Bound states of a waveguide junction with four leads

← A · ↑ ·
· B C D ·
← E · F →

The lettered columns are 1, 1 and 2 wide, and the rows, from the top, 2, 2 and 2 high. Each arrow continues its row or column to infinity. With hard walls, bound the eigenvalues λₙ of −∇² below the continuum.

Bounds are rounded outwards (lower ones down, upper ones up). Gaps and binding energies come from the printed numbers.

The leads are 2 wide, so the continuum's edge is π²/4 = 2.467401. Cutting off the leads and separating these pieces, with Neumann conditions on all sides that aren't entirely wall, can only lower any level that lies below the edge:

piece | size | hard on | levels/π²
A | 1×2 | right, top | too high: (1/2)² + (1/4)² = 5/16
BCD | 4×2 | left, right | (1/4)² + 0 = 1/16; too high: (1/2)² + 0 = 1/4
E | 1×2 | right, bottom | too high: (1/2)² + (1/4)² = 5/16
F | 2×2 | left, bottom | (1/4)² + (1/4)² = 1/8; too high: (1/4)² + (3/4)² = 5/8

With two values below 1/4, at most two levels lie there. Hard walls around DF give 5/16, too high to show binding.

Cut each lead off. A hard wall at the cut raises the levels. A Robin wall with the coefficient κ = √(t − ε), where t is that lead's threshold, can only lower any level that lies below the energy ε. With ε at the edge, finite elements (Lehmann–Goerisch from below, Ritz from above) bracket the count:

lead kept, in widths | Robin levels ≥ | hard levels ≤ | count | time
0 | 1.637, 2.442, 3.787 | 2.392, 3.688 | 1 to 2 | 0.6 s
1/2 | 1.863, 2.483 | 1.994, 2.972 | 1 | 0.8 s
3/2 | 1.915, 2.475 | 1.923, 2.622 | 1 | 0.5 s

Putting ε at the level gives the lower bound below, and trial tails that decay at the rate κ give the upper one. Binding is the edge minus the upper bound.

n | κ | lower | upper | binding/edge | gap/binding
1 | 0.7402 | 1.91932 | 1.91936 | 22.2% | 0.0073%

So exactly one level lies below the edge. The maps give the trial probabilities in percent (uncertified).

n = 1, with 13% in the leads:
<1  ·  ·
 1 10 55
<1  · 21